Inner projections for two electrons on a 3-sphere, with screened Coulomb repulsion

Two electrons on the surface of a 3-sphere in ℝ⁴ have H = −½(∇₁² + ∇₂²) + V, with V = 10/(r + r³) along the chord r, for unit radius. E is the lowest level of symmetry ³D°, whose states are functions of r times (x₁y₂ − x₂y₁)(z₁ + z₂) + (x₁z₂ − x₂z₁)(y₁ + y₂).

Bounds are rounded outwards (lower ones down, upper ones up). Gaps come from the printed numbers.

Write the state as f(r) times the free state with orbital momenta 1 and 2. On f, H = 11/2 + K + V, and means ⟨…⟩ have the weight r⁴(4 − r²)^(5/2) on [0, 2]. Here Krᵏ = ¼k(k + 10) rᵏ − k(k + 3) rᵏ⁻², so Kr = −4/r + (11/4)r and Kr² = −10 + 6r². Its levels are 0, 6, 14, … ⟨Krᵏ⟩ = 0 and ⟨r⟩ = μ = (8192/2079)/π ≈ 1.254254 give ⟨r⁻¹⟩ = (11/16)μ, ⟨r²⟩ = 5/3, ⟨r³⟩ = (24/13)μ, ⟨r⁴⟩ = 10/3, ⟨r⁵⟩ = (256/65)μ, ⟨r⁶⟩ = 15/2 and ⟨r⁷⟩ = (2048/221)μ.

Schwarz's inequality gives V ≥ |g⟩⟨g|/⟨g²/V⟩ for any g. Choosing g = (K − ε)f makes this weaker repulsion solvable: it lifts as many of K's levels above ε as the quadratic form G = ⟨fg⟩ + ⟨g²/V⟩ has negative directions. Try f = 1 + (5/2)r, with Kf = −10/r + (55/8)r and 1/V = (r + r³)/10:
⟨f²⟩ = ⟨1 + 5r + (25/4)r²⟩ = 1 + 5μ + 125/12 = 137/12 + 5μ
⟨f Kf⟩ = ⟨−10/r − 25 + (55/8)r + (275/16)r²⟩ = −(55/8)μ − 25 + (55/8)μ + 1375/48 = 175/48
⟨(r + r³)f²⟩ = ⟨r + 5r² + (29/4)r³ + 5r⁴ + (25/4)r⁵⟩ = μ + 25/3 + (174/13)μ + 50/3 + (320/13)μ = 25 + 39μ
⟨(r + r³)f Kf⟩ = ⟨−10 − 25r − (25/8)r² − (125/16)r³ + (55/8)r⁴ + (275/16)r⁵⟩ = 185/24 + (735/26)μ
⟨(r + r³)(Kf)²⟩ = ⟨100/r − (75/2)r − (5775/64)r³ + (3025/64)r⁵⟩ = (275/4)μ − (75/2)μ − (17325/104)μ + (2420/13)μ = (5285/104)μ.
So G ≈ 10.0196 − 26.3210ε + 7.39159ε², negative from 0.433 to 3.128. Hence E − 11/2 ≥ 3.127.

At ε = 3.18, one level must be lifted:
f = 1 + 13r + 3.4r²
g = −52/r − 37.18 − 5.59r + 9.588r²
⟨fg⟩ ≈ ⟨−52/r − 713.18 − 665.73r − 189.494r² + 105.638r³ + 32.5992r⁴⟩ ≈ −1555.56
⟨g²/V⟩ ≈ ⟨270.4/r + 386.672 + 466.771r + 328.524r² + 128.2r³ − 68.8673r⁴ − 58.9786r⁵ − 10.7194r⁶ + 9.19297r⁷⟩ ≈ 1555.23.
G ≈ −0.33 < 0, so E − 11/2 ≥ 3.18. Bazley's projection on 1, 2, 4, 8 and 16 of K's eigenfunctions gives 2.801, 3.156, 3.1804, 3.181441 and 3.1815199.

Building f from the first n of 1, r, r², …, with Rayleigh–Ritz in the same, encloses E − 11/2. Gaps are relative to V's shift of this level, about 3.18.
n | lower | upper | gap | time
2 | 3.168 | 3.189 | 0.66% | 9 ms
3 | 3.1805 | 3.1818 | 0.041% | 10 ms
4 | 3.181506 | 3.181530 | 0.00075% | 10 ms
6 | 3.18152665 | 3.18152731 | 2.1×10⁻⁵% | 30 ms
8 | 3.18152724046 | 3.18152724104 | 1.8×10⁻⁸% | 40 ms
So 8.68152724046 ≤ E ≤ 8.68152724104.